Cutting planes from counting electrons and coupling spins: 5 electrons in 6 orbitals of the methyleneamidogen radical with its C–N bond stretched to 2.60 Å

The methyleneamidogen radical (CH₂N, SMILES C=[N]), with its C–N bond stretched from 1.21 to 2.60 Å. It lies in the yz plane. We keep 5 electrons in 6 localized ROHF/6-31G orbitals of the doublet, and freeze the other 10. Filled in the mean field: 1 = s(N), 2 = px(N). Half filled: 3 = py(N). Empty: 4 = pz(N), 5 = outer px(N), 6 = outer s(N). Outer orbitals lie beyond the valence shells.

H = Σ h_pq E_pq + ½ Σ (pq|rs)(E_pq E_rs − δ_qr E_ps), where E_pq = a_p†a_q + b_p†b_q, and a and b annihilate up and down electrons. Our bounds are for this finite model, defined by these rounded integrals, with h_pq = h_qp, (pq|rs) = (qp|rs) = (rs|pq) and all others zero. All energies are in millihartree.
h11 = −3354, h22 = −2831, h33 = −2877, h44 = −2847, h55 = −1620, h66 = −1479, h16 = 537, h25 = 647
(11|11) = 685, (11|22) = 653, (11|33) = 666, (11|44) = 665, (11|55) = 550, (11|66) = 543, (22|22) = 671, (22|33) = 616, (22|44) = 616, (22|55) = 565, (22|66) = 525, (33|33) = 698, (33|44) = 628, (33|55) = 527, (33|66) = 533, (44|44) = 701, (44|55) = 527, (44|66) = 530, (55|55) = 509, (55|66) = 466, (66|66) = 464
(12|12) = 134, (13|13) = 137, (14|14) = 134, (15|15) = 37, (16|16) = 90, (23|23) = 34, (24|24) = 34, (25|25) = 133, (26|26) = 38, (34|34) = 35, (35|35) = 15, (36|36) = 38, (45|45) = 15, (46|46) = 38, (56|56) = 81
(11|14) = 6, (11|16) = −151, (11|25) = −176, (11|46) = −5, (22|14) = −4, (22|16) = −138, (22|25) = −177, (22|46) = −3, (33|14) = −4, (33|16) = −145, (33|25) = −165, (33|46) = −3, (44|14) = −11, (44|16) = −150, (44|25) = −170, (44|46) = −3, (55|14) = −3, (55|16) = −106, (55|25) = −134, (55|46) = −2, (66|14) = 13, (66|16) = −91, (66|25) = −109, (66|46) = −3
(12|15) = −41, (12|24) = −4, (12|26) = −22, (12|45) = 3, (12|56) = 93, (13|34) = −4, (13|36) = −26, (14|16) = −2, (14|25) = 2, (14|46) = −33, (15|24) = 2, (15|26) = 36, (15|45) = −1, (15|56) = −19, (16|25) = 99, (16|46) = 8, (23|35) = −11, (24|26) = 1, (24|45) = −13, (24|56) = −1, (25|46) = 3, (26|56) = −3, (34|36) = 1, (45|56) = 2

How far can a lower bound on the energy E of the lowest doublet be raised by linear inequalities that can be derived by hand, with no new matrix conditions? The variational 2-RDM (two-electron reduced density matrix) lower bound, or bootstrap, is a semidefinite program. Its unknowns are the one- and two-body moments (expectation values), and it minimizes ⟨H⟩ under conditions that the true state meets. The moments that it finds, the minimizer, need not be those of any state. They can be taken real, and averaged over spin rotations and the changes of orbitals' signs that leave H unchanged. For an open shell, averaging over rotations makes the program smaller but the bound weaker. We start with the sum rules ⟨N⟩ = 5, ⟨E_pq N⟩ = 5⟨E_pq⟩ and ⟨S²⟩ = ¾, and with ⟨O†O⟩ ≥ 0 for every O that removes two electrons (the P condition), adds two (Q) or moves one (G). At each step we try several further conditions, and keep the cheapest that gains at least three quarters as much as the best.

For orbital 1, say, α1 = a1†a1, β1 = b1†b1, α1′ = 1 − α1, n1 = E11, m1 = 2 − n1, q1 = n1 − 1, S1 is its spin, and z1 and s1 project on zero and single occupation. A configuration lists the number of electrons in each orbital. The upper bound comes from a trial state, here the lowest doublet eigenvector, at −9197.920. Its main configurations, with their weights rounded down, are 221000 94.6%, 201200 3.4%, 021200 0.85%, 201020 0.41%, 111011 0.40%, 021002 0.06%. Numbers are computed in floating point unless they are called proved. Proved bounds are rounded outwards. Unproved energies and gains can be off by 1 in their last digit, as we round them so that they add up. Working uses the printed numbers, an expectation value given without working uses the unrounded moments, and a 0 may be a small number rounded.

Step 1. P, Q and G give −9206.955, which leaves a gap of 9.035. We show a few of the moments, rounded, in units of 10⁻⁴. We mostly pick ones that differ a lot from the trial state's, or that a test below depends on.
moment | meaning | trial state | minimizer
q3 | excess electrons in py(N) | 0 | 483
s3 | py(N) singly occupied | 10000 | 9470
z1 | s(N) empty | 96 | 165
S1·S6 | spin correlation of s(N) and outer s(N) | −21 | −11
S3·S5 | spin correlation of py(N) and outer px(N) | −3 | −114
S3·S6 | spin correlation of py(N) and outer s(N) | −4 | −54
E61E52 | electrons from s(N) to outer s(N) and from px(N) to outer px(N) | −1111 | −1481
Against the trial state, the minimizer changes the terms of H that move no electrons by +12.92. Among the others, it saves most on moving two electrons from s(N) and px(N) to outer px(N) and outer s(N) (−8.45), then a pair from s(N) to pz(N) (−7.77), then an electron from s(N) to outer s(N) (−5.43).

To find the numbered tests, we scan thousands of simple inequalities at the minimizer, and pick a few that it breaks, favouring short ones with a large estimated gain.

(1) The spin of outer s(N) can couple to s(N) only while that holds one electron, and S1·S6 is −¾ in a singlet and ¼ in a triplet. So S1·S6 ≥ −¾ s1.
⟨¾ s1 + S1·S6⟩ = ¾(6) + (−11) = −6.5, which is impossible. The trial state gives 14.1. Mixing in 6.5/20.6 ≈ 32% of the trial state would repair it, so alone it can close at most that much of the gap.

(2) X = α3 + α5 + α6 − β5 − β6 takes integer values, so X(X − 1) ≥ 0.
⟨½X(X − 1)⟩ = ⟨β5 + β6 + α3α5 − α3β5 + α3α6 − α3β6 − α5β5 + α5α6 − β5α6 − α5β6 + β5β6 − α6β6⟩ = 85 + 60 + 2 − 78 + 5 − 42 − 50 + 13 − 40 − 40 + 13 − 35 = −107, which is impossible. The trial state gives 16.9.

(3) W = 2 S3·S5 + S5·S6 vanishes unless outer px(N) has an unpaired electron. If only orbital 3 has one too, W ≥ −3/2, and if only 6 has, W ≥ −¾. If both have, W is ¾ in the quartet and −¾ ± ½√3 in the doublets. So, rounding down, W ≥ −(13/8) s5.
⟨(13/8) s5 + 2 S3·S5 + S5·S6⟩ = (13/8)(69) + 2(−114) + (−41) ≈ −157, which is impossible. The trial state gives 50. So alone it can close at most 157/207 ≈ 76% of the gap.

A triangle inequality says that the probabilities of an occupation pattern on three spin orbitals and of its opposite have a nonnegative sum.
A condition's cost is its number of Lagrange multipliers: one for an equation or inequality, and r(r + 1)/2 for each spin block with r rows, which makes 2034 for P, Q and G. Its gain is the rise in the bound when we add it and solve again.
condition | cost | gain
(1) alone | 1 | 0.156
(2) alone | 1 | 0.556
(3) alone | 1 | 0.208
(1) for every choice of orbitals | 30 | 0.392
(2) for every choice of orbitals | 60 | 0.572
(3) for every choice of orbitals | 120 | 0.530
all triangle inequalities | 440 | 1.200
We keep all triangle inequalities, and the gap falls to 7.835.

Step 2.
moment | meaning | trial state | minimizer
s3 | py(N) singly occupied | 10000 | 9722
z1 | s(N) empty | 96 | 145
S3·S4 | spin correlation of py(N) and pz(N) | −1 | 113
S3·S5 | spin correlation of py(N) and outer px(N) | −3 | −53
E61E52 | electrons from s(N) to outer s(N) and from px(N) to outer px(N) | −1111 | −1433

(4) W = S1·S6 − S1·S5 vanishes unless s(N) has an unpaired electron. If only orbital 6 has one too, W ≥ −¾, and if only 5 has, W ≥ −¼. If both have, W is 0 in the quartet and ±½√3 in the doublets. So, rounding down, W ≥ −⅞ s1.
⟨⅞ s1 + S1·S6 − S1·S5⟩ = ⅞(13) + (−10) − 10 ≈ −8.6, which is impossible. The trial state gives 9.9. So alone it can close at most 8.6/18.5 ≈ 46% of the gap.

(5) The spin of outer px(N) can't pair fully with px(N), py(N) and outer s(N) at once. They have spin j ≤ 3/2, and its product with a spin ½ is at least −(j + 1)/2. So S5·(S2 + S3 + S6) ≥ −(5/4) s5.
⟨(5/4) s5 + S2·S5 + S3·S5 + S5·S6⟩ = (5/4)(71) + (−27) + (−53) + (−41) ≈ −32, which is impossible. The trial state gives 14.1. So alone it can close at most 32/46.1 ≈ 69% of the gap.

(6) The spin of outer px(N) can couple to s(N) only while that holds one electron. So S1·S5 ≤ ¼ s1.
⟨¼ s1 − S1·S5⟩ = ¼(13) − 10 = −6.75, which is impossible. The trial state gives 1.7. So alone it can close at most 6.75/8.45 ≈ 80% of the gap.

condition | cost | gain
(4) alone | 1 | 0.181
(5) alone | 1 | 0.100
(6) alone | 1 | 0.138
(2) alone | 1 | 0.228
(6) for every choice of orbitals | 30 | 0.269
(2) for every choice of orbitals | 60 | 0.228
(4) for every choice of orbitals | 120 | 0.210
We keep (2) alone, and the gap falls to 7.607.

Step 3. The unit is now 10⁻⁵.
moment | meaning | trial state | minimizer
s3 | py(N) singly occupied | 100000 | 97194
z1 | s(N) empty | 958 | 1453
m1n4 | holes in s(N) times electrons in pz(N) | 3500 | 4942
S3·S4 | spin correlation of py(N) and pz(N) | −5 | 951
E61E52 | electrons from s(N) to outer s(N) and from px(N) to outer px(N) | −11109 | −14197

(7) While pz(N) holds one electron, the other orbitals have spin 0 or 1, to make ½ in all. Then S4·S = ½(S² + S4² − (S − S4)²) is ¾ or −¼. So S4·S ≤ ¾ s4.
⟨S4·S⟩ = ⟨¾ s4 + S1·S4 + S2·S4 + S3·S4 + S4·S5 + S4·S6⟩ = ¾(1267) + 30 + 389 + 951 + (−332) + (−30) ≈ 1958
⟨¾ s4 − S4·S⟩ = ¾(1267) − 1958 ≈ −1008, which is impossible. The trial state gives 7.1.

(8) W = 2 S1·S6 − S1·S5 vanishes unless s(N) has an unpaired electron. If only orbital 6 has one too, W ≥ −3/2, and if only 5 has, W ≥ −¼. If both have, W is ¼ in the quartet and −¼ ± ½√7 in the doublets. So, rounding down, W ≥ −(13/8) s1.
⟨(13/8) s1 + 2 S1·S6 − S1·S5⟩ = (13/8)(126) + 2(−95) − 95 ≈ −80, which is impossible. The trial state gives 240. So alone it can close at most 80/320 ≈ 25% of the gap.

(9) X = β4 + β5 + β6 − α1′ takes integer values, so X(X − 1) ≥ 0.
⟨½X(X − 1)⟩ = ⟨α1′ − α1′β4 − α1′β5 − α1′β6 + β4β5 + β4β6 + β5β6⟩ = 1516 − 1245 − 271 − 477 + 0 + 250 + 57 = −170, which is impossible. The trial state gives 92. So alone it can close at most 170/262 ≈ 65% of the gap.

condition | cost | gain
(7) alone | 1 | 0.080
(8) alone | 1 | 0.110
(9) alone | 1 | 0.032
(7) for every choice of orbitals | 6 | 0.122
(6) for every choice of orbitals | 30 | 0.234
(8) for every choice of orbitals | 120 | 0.117
(4) for every choice of orbitals | 120 | 0.216
We keep (6) for every choice of orbitals, and the gap falls to 7.373.

In one more step we solve with 6 conditions, but the one that we would keep narrows the gap by under 1%. We stop without it.

Erdahl's T1 condition is ⟨O†O + OO†⟩ ≥ 0 for any sum O of products of three annihilators. The three-body terms cancel. T2 is like T1, but for products of a creator followed by two annihilators. T2′ extends T2 by letting each of its two squares add its own single annihilators, on any of the same orbitals, to O.
These three additions cost 471, and close 18% of the gap. Leaving out each addition in turn would lose 0.775, 0.193 and 0.234. For comparison, P, Q and G would leave 5.442 with all of T1 at a cost of 2695, or 0.261 with all of T2′ at a cost of 30201. On top of all of T2′, our inequalities would add next to nothing.

For the member of the multiplet with Sz = S, which S₊ annihilates, instead of the average over rotations, P, Q and G alone would cost 5772 and leave an energy gap of 3.674.

For the conditions that we kept, the Lagrange multipliers write H as a constant plus terms with nonnegative expectation values (a sum-of-squares certificate, too long to print). Rounding them and the trial state, checking in exact arithmetic and rounding the result outwards proves −9205.293 ≤ E ≤ −9197.920.
Evaluating the certificate in the trial state shows where the remaining gap is, rounded so as to add up: 2.482 in P, 1.109 in Q, 2.828 in G, 0.692 in all triangle inequalities, 0.089 in (2) and 0.173 in (6) for every choice of orbitals.